Can He₂H₆⁹⁺ as an eclipsed trigonal dumbbell hold together at any size?

Nucleus 1 (charge 2) is at (0,0,0.5a); nucleus 2 (charge 2) is at (0,0,−0.5a); nuclei 3–5 (charge 1) are at height z = a, 0.6a from the z axis, at azimuths 0°, 120° and 240°; nuclei 6–8 (charge 1) are at height z = −a, 0.6a from the z axis, at azimuths 0°, 120° and 240°. They are held fixed. An electron in ℝ³, at distances r₁, …, r₈ from them, has H = −½Δ − 2/r₁ − 2/r₂ − 1/r₃ − … − 1/r₈ in atomic units. Does its ground energy E(a), plus the nuclear repulsion, ever fall below He⁺'s −2? If the charges are multiplied by t, below which t* does some size fall under the scaled atom's −2t²?

Bounds are rounded outwards (lower ones down, upper ones up), with coefficients of −1/a² rounded up and sizes after "up to" rounded down. The gap comes from the printed bounds.

The point group D₃h makes the sites within {1,2} and {3–8} equivalent. The repulsion is u/a with u = 12/0.781 + 4/1 + 6/1.04 + 12/1.62 + 3/2 + 6/2.25, which with exact distances is between 36.7 and 36.8. So He₂H₆⁹⁺ can be bound only where B = a(−2 − E) exceeds u.

Large a. For any vector field F, ‖∇ψ + Fψ‖² ≥ 0 shows that E is above the least value of W = potential + ½div F − ½F². Take F radial, of size Z(1 − r²/(0.39a)²), within 0.39a of each nucleus Z, and zero elsewhere. There the other charges Z′, at distances xa, attract by at most Φ/a + Gr/a², with Φ = Σ Z′/x and G = Σ Z′/(x(x − 0.39)). So W ≥ −Z²/2 − Φ/a − Gr/a² + (Z²r²/2 − 2Zr)/(0.39a)². Minimizing over r leaves −Z²/2 − Φ/a − (2 + 0.1521G/Z)²/(0.3042a²). Outside, W is harmonic, and it jumps up on leaving a sphere, so it is no lower. With exact distances and Φ and G rounded up, E is above the least of these:
site 1: Φ = 3/0.781 + 2/1 + 3/1.62 ≈ 7.7 and G = 3/(0.781×0.391) + 2/(1×0.61) + 3/(1.62×1.23) ≈ 14.62, giving −2 − 7.7/a − 31.9/a²;
site 3: Φ = 2/0.781 + 2/1.04 + 2/1.62 + 1/2 + 2/2.25 ≈ 7.12 and G = 2/(0.781×0.391) + 2/(1.04×0.649) + 2/(1.62×1.23) + 1/(2×1.61) + 2/(2.25×1.86) ≈ 11.31, giving −0.5 − 7.12/a − 45.5/a².

Small a. E rises with a (Lieb–Simon) from the united atom's −50, so B ≤ u up to a = 36.7/48 ≥ 0.76. Birman–Schwinger floors carry that on. They keep one shell of Sturmians a site, and overstate the attraction by giving all later shells the next one's strength, 1/2:
E(0.76) ≥ −18.7 covers a ≤ 36.7/16.7, so up to 2.1.
From 2.1 on, the large-a formula gives B ≤ 25.7 ≤ 36.7. So no size of this He₂H₆⁹⁺ is bound. It takes one step with one shell (10 ms) and one step with 2 shells (10 ms).

Charges times t, at size a/t, have t² times the energy and t³ times the repulsion, so t* = sup B/u. (Below it the cluster beats one atom and bare nuclei, though it may still break up in other ways.) The floors below use 15 shells, or where starred Neumann bracketing with a sphere around each nucleus. Between rows E rises, and a²E lies above its chord, being a minimum of functions linear in a. That gives a ceiling on B throughout the stretch from the row before. The last column, from Gaussians, is uncertified.
a | E ≥ | B ≤ | B ≤, throughout | B ≈
0.3 | −21.86 | 5.96 | 6.56 | 5.96
0.6 | −14.08 | 7.25 | 7.25 | 7.24
0.9 | −10.60 | 7.74 | 7.74 | 7.73
1.2 | −8.609 | 7.94 | 7.94 | 7.92
1.5 | −7.328 | 8.00 | 8.01 | 7.98
1.8 | −6.439 | 8.00 | 8.02 | 7.97
2.4 | −5.306 | 7.94 | 8.05 | 7.88
3 | −4.637 | 7.92 | 7.99 | 7.79
3.6 | −4.211 | 7.96 | 8.00 | 7.74
4.8 | −3.721 | 8.27 | 8.33 | 7.71
6 | −3.465 | 8.79 | 8.80 | 7.70
7.2 | −3.323 | 9.53 | 9.53 | 7.70
9 | −3.212 | 10.91 | 10.91 | 7.70
12 | −2.853* | 10.24 | 11.05 | 7.70
Beyond 12, the large-a formula gives B ≤ 10.36. At a = 1.5 a Sturmian trial function has E ≤ −7.307, so B reaches 7.96. The ceiling 11.05 comes from 9 ≤ a ≤ 12, where B is really about 7.70, so most of the slack there is in the floors. So 7.96/36.8 ≤ t* ≤ 11.05/36.7, or t* is in [0.216, 0.302], a gap of 40% of the lower end.